Rydberg blockade on a king's graph with vacancies (28 atoms), at detuning Δ = 3

28 atoms sit on a square grid of spacing 1 (dots are empty):
  1  2  3  4  5  6
  7  8  9 10 11 12
 13 14 15  . 16 17
 18 19 20 21 22 23
  . 24 25 26 27 28
A radius of 1.6 blockades 78 pairs. No such pair may be doubly excited. In units of half the Rabi frequency, H = −Σ σˣᵢ − Δk on the allowed configurations, where k counts excited atoms and Δ = 3. Bound the lowest energy E₀.

Bounds, including those on Hψ/ψ, ⟨k⟩ and the cliques' levels, are rounded outwards (lower ones down, upper ones up) unless marked ≈. Widths come from the printed bounds.

Keeping the blockade only inside the cliques {1,2,7,8}, {3,4,9,10}, {5,6}, {11,12,16,17}, {13,14,18,19}, {15}, {20,21,25,26}, {22,23,27,28}, {24} enlarges the space, which can only lower the energy. Each clique is then a superatom whose drive grows as √size, with lowest level −(3 + √(9 + 4×4))/2 = −4, −(3 + √(9 + 4×2))/2 > −3.562 and −(3 + √(9 + 4×1))/2 > −3.303, so E₀ ≥ −6×4 − 3.562 − 2×3.303 = −34.168.

Off-diagonal elements are ≤ 0, so E₀ ≥ min Hψ/ψ for any ψ > 0 (Barta). The N(k) configurations with k excitations leave at most F(k) atoms free to be excited. Take ψ = 1.22ᵏ. Then Hψ/ψ (last column) is lowest for an excited set that leaves the most free:
k | N | such a set | its free atoms | F | −k/1.22 − 3k − 1.22F ≥
0 | 1 | {} | {1…28} | 28 | −34.16
1 | 28 | {1} | {3,4,5,6,9…28} | 24 | −33.1
2 | 300 | {1,3} | {5,6,11…28} | 20 | −32.04
3 | 1569 | {6,17,28} | {1,2,3,4,7,8,9,10,13,14,15,18,19,20,21,24,25,26} | 18 | −33.42
4 | 4258 | {1,6,17,28} | {3,4,9,10,13,14,15,18,19,20,21,24,25,26} | 14 | −32.36
5 | 5951 | {1,3,13,15,24} | {5,6,11,12,16,17,22,23,26,27,28} | 11 | −32.52
6 | 4105 | {1,3,13,15,24,26} | {5,6,11,12,16,17,23,28} | 8 | −32.68
7 | 1295 | {1,3,13,15,24,26,28} | {5,6,11,12,16,17} | 6 | −34.06
8 | 178 | {1,3,5,13,15,24,26,28} | {16,17} | 2 | −33
9 | 8 | {1,3,5,13,15,16,24,26,28} | {} | 0 | −34.38
So this ψ gives E₀ ≥ −34.38. From above, ψ = 6.2ᵏ weights the rows by N×38.44ᵏ, mostly k = 7 (6.5%), k = 8 (34.1%) and k = 9 (58.9%). The unrounded weights give ⟨k⟩ ≥ 8.513, so E₀ ≤ −(3 + 2/6.2)⟨k⟩ ≤ −28.28.

Now let ψ be any function of k. Barta gives E₀ ≥ −33.42 if every ratio r(k) = ψ(k+1)/ψ(k) has F(k)r(k) ≤ 33.42 − 3k − k/r(k−1). Rounding each down:
  r(0) = 33.42/28 → 1.193
  r(1) = (33.42 − 3 − 1/1.193)/24 → 1.232
  r(2) = (33.42 − 6 − 2/1.232)/20 → 1.289
  r(3) = (33.42 − 9 − 3/1.289)/18 → 1.227
  r(4) = (33.42 − 12 − 4/1.227)/14 → 1.297
  r(5) = (33.42 − 15 − 5/1.297)/11 → 1.324
  r(6) = (33.42 − 18 − 6/1.324)/8 → 1.361
  r(7) = (33.42 − 21 − 7/1.361)/6 → 1.212
  r(8) = (33.42 − 24 − 8/1.212)/2 → 1.409
and finally 33.42 − 27 − 9/1.409 ≈ 0.032 ≥ 0. This is a tridiagonal eigenproblem with squared off-diagonals (k+1)F(k) = 28, 48, 60, 72, 70, 66, 56, 48, 18. Rayleigh's upper bound replaces F(k) by its mean (k+1)N(k+1)/N(k), giving 28, 2²×300/28 ≈ 42.9, 3²×1569/300 ≈ 47.1, 4²×4258/1569 ≈ 43.4, 5²×5951/4258 ≈ 34.9, 6²×4105/5951 ≈ 24.8, 7²×1295/4105 ≈ 15.5, 8²×178/1295 ≈ 8.80, 9²×8/178 ≈ 3.64.

Barta's and Rayleigh's bounds, each optimized separately, with parameters counted after symmetry and widths relative to the 3.4491 that driving provably gains below −27:
  ψ(k), from the two tridiagonal eigenvalues (9 parameters): [−33.4132, −28.3401], 147%
  a factor per excited atom (28 parameters, 0.5 s): [−31.7367, −30.3988], 39%
  × a function of k (36 parameters, 0.8 s): [−31.1477, −30.3995], 22%
  × a factor per free atom (61 parameters, 9 s): [−30.5434, −30.4427], 2.9%
  eigenvector (all 17,693 configurations): [−30.4492, −30.4491]

With 61 parameters, the ψ found by minimizing ⟨H⟩ has min Hψ/ψ ≈ −37.95, while Barta's best ψ has ⟨H⟩ ≈ −30.41.

Elsewhere ψ(k) gives [−5.84, −5.37] at Δ = −4, [−15.17, −11.81] at Δ = 0, [−26.37, −20.43] at Δ = 2 and [−180.92, −180.18] at Δ = 20. For large Δ the ends approach −9Δ − 18/Δ and −9Δ − 3.64/Δ.